Be₂⁷⁺ at a bond length of 4, lowest δg state: finding a lower bound with a short, complete proof

An electron moves around two fixed nuclei on the z axis: A, of charge 4, at z = −2, and B, of charge 4, at z = 2. Its distances are a from A and b from B. E is the lowest level with angular momentum 2 about the z axis. In atomic units, without the constant Coulomb energy between A and B,
  H = −∇²/2 + V, with V = −4/a − 4/b.
A large variational calculation gives a computed E, which guides the searches but is not used in the proofs. The task is to prove a lower bound without a basis set, and to find an upper bound.

The configurations are |a − b| ≤ 4 ≤ a + b. Let c = (a² + b² − 16)/(2ab), the cosine of the angle between the directions to A and B. The lowest state is unique and has no nodes beyond those that its symmetry forces, so it is χ times a function of a and b that is symmetric in a and b, where χ = (x + iy)². As ∇²χ = 0, ∇²(χf) = χΔf, where Δf = ∇²f + 2∇χ·∇f/χ. Then
  |∇a|² = 1, |∇b|² = 1, ∇a·∇b = c, Δa = 6/a, Δb = 6/b.

The local energy of φ = χ exp(−S) is
  W = Hφ/φ = V + ΔS/2 − |∇S|²/2.
For any state ψ of this form, integration by parts gives ⟨ψ|H − W|ψ⟩ = ∫|∇ψ − ψ∇φ/φ|²/2 ≥ 0, so E ≥ inf W (Barta's inequality). Here S must be finite inside the region. It may have cusps, but no kink across a surface, which would add a delta function to W. To be checked by hand, the proof must be short, so allow at most 20 terms in the numerator of W minus a constant, as one fraction in a and b. Limits are for ε → 0⁺. Proved bounds are rounded outwards, the window comes from the printed bounds, and its percentage is rounded up.

A beam search adds simple terms to S one at a time, within that limit, with constants sized from the variational calculation. At each step it keeps up to three forms of S, judged by their gap to the computed E and the length of the numerator, and in all it tries about 9. The steps below retrace the winning form, and show in hindsight that all but the last fall short of the final bound. Each new term is compared with others that are picked afterwards, from those that do clearly worse, or from the best few of those that are too long for the search.

Start with S = α(a + b), for which
  W = (3α − 4)/a + (3α − 4)/b − α² − α²c.
A search over simple configurations finds one that bounds inf W from above.
  At a = 5, b = 1 (on the axis, on the side of B), W is W₁ = −2α² + 18α/5 − 24/5.
So inf W ≤ W₁ = −159/50 − (10α − 9)²/50. Whatever the coefficients, that is at most −3.1.

Some candidates for a term βf, with all the coefficients optimized (computed):
  f | terms in the numerator | best β | inf W
  (a − b)² | 11 | −0.081 | −1.95
  ln(5 + ab) | 20 | 5.1 | −2.14
  b/(2 + a) + a/(2 + b) | 52 | −1.6 | −2.21
The winning form has f = (a − b)², for which Δf = 28 − 12a/b − 12b/a − 4c, so that S = α(a + b) + β(a − b)².
The optimum has α ≈ 0.862 and β ≈ −0.0814, and gives inf W ≈ −1.948. To leave room to round the coefficients, aim for E ≥ −1.95.

Round the coefficients to fractions one at a time, optimizing the rest again. Repeat with larger denominators, and keep the shortest proof found. With S = 43(a + b)/50 − 2(a − b)²/25,
  ∂S/∂a = 43/50 − 4(a − b)/25
  ∂S/∂b = 43/50 + 4(a − b)/25
  ΔS = 129/(25a) + 129/(25b) − 56/25 + 24a/(25b) + 24b/(25a) + 8c/25
Multiply W + 1.95 by D = 5000ab, which is positive, one part at a time:
  D(V + 1.95) = −20000a − 20000b + 9750ab
  DΔS/2 = −6400 + 12900a + 12900b + 2800a² − 5600ab + 2800b²
  D|∇S|²/2 = ab(43 − 8a + 8b)² + (43 + 8a − 8b)(43 − 8a + 8b)(−16 + a² + b²) + ab(43 + 8a − 8b)²
    = −29584 + 2873a² + 1650ab + 2873b² − 64a⁴ + 256a³b − 384a²b² + 256ab³ − 64b⁴
  N = D(W + 1.95) = 23184 − 7100a − 7100b − 73a² + 2500ab − 73b² + 64a⁴ − 256a³b + 384a²b² − 256ab³ + 64b⁴
Using the symmetry, put a = 2 + 2v + w/2 and b = 2 − 2v + w/2, with 0 ≤ v ≤ 1 and w ≥ 0. Then
  2N = 8400 − 4784w − 21168v² + 1177w² + 32768v⁴
    Its terms come closest to cancelling near v² = 0.33, w = 2, so try simple squares, including some that are small there, and choose among them by linear programming:
    = 80(10 − 3w − 12v²)² + 152(3w − 19v²)²/3 + 328(1 − 3v²)² + 72 + 16w + w² + 16v²w + 16v⁴/3
In the final forms, every term is a product of squares and of factors that are nonnegative in the allowed ranges, so W ≥ −1.95 everywhere, and E ≥ −1.95.

For an upper bound, try ψ = χP exp(−S), with S = α(a + b) and P a polynomial. With the parameters optimized (computed), a constant polynomial gives −1.8729.
For one more term in it, eight candidates are tried. The best, and a few of those that do clearly worse, would give:
  a⁴ + b⁴: −1.9063
  ab: −1.8770
  a + b: −1.8733
  (a − b)²: −1.9072
Keep (a − b)².

Take S = 6(a + b)/7 and P = 8 + (a − b)². By the variational principle E ≤ ⟨WP² + |∇P|²/2⟩/⟨P²⟩, where ⟨X⟩ is the mean of X with weight |χ|² exp(−2S). Here
  W = V + ΔS/2 − |∇S|²/2 = −10/(7a) − 10/(7b) − 36(1 + c)/49
  P² = 64 + 16a² − 32ab + 16b² + a⁴ − 4a³b + 6a²b² − 4ab³ + b⁴
  |∇P|²/2 = 4a² − 8ab + 4b² − 4a²c + 8abc − 4b²c
Put a = 2(λ + μ) and b = 2(λ − μ). The volume element times |χ|² is proportional to (1 − μ²)²(λ² − 1)²(λ² − μ²), with μ from −1 to 1 and λ from 1 to ∞. Every integrand is then a polynomial times exp(−kλ), and the integrals Aₙ of λⁿ exp(−kλ) obey Aₙ = A₀ + nAₙ₋₁/k.
With the exact means, ⟨P²⟩ ≈ 107.785 and ⟨WP² + |∇P|²/2⟩ ≈ −205.541, which proves E ≤ −1.9069.

Together, −1.95 ≤ E ≤ −1.9069, a window of 0.0431. The continuum for this symmetry starts at 0, so the state is bound, and the window is at most 2.3% of its binding energy.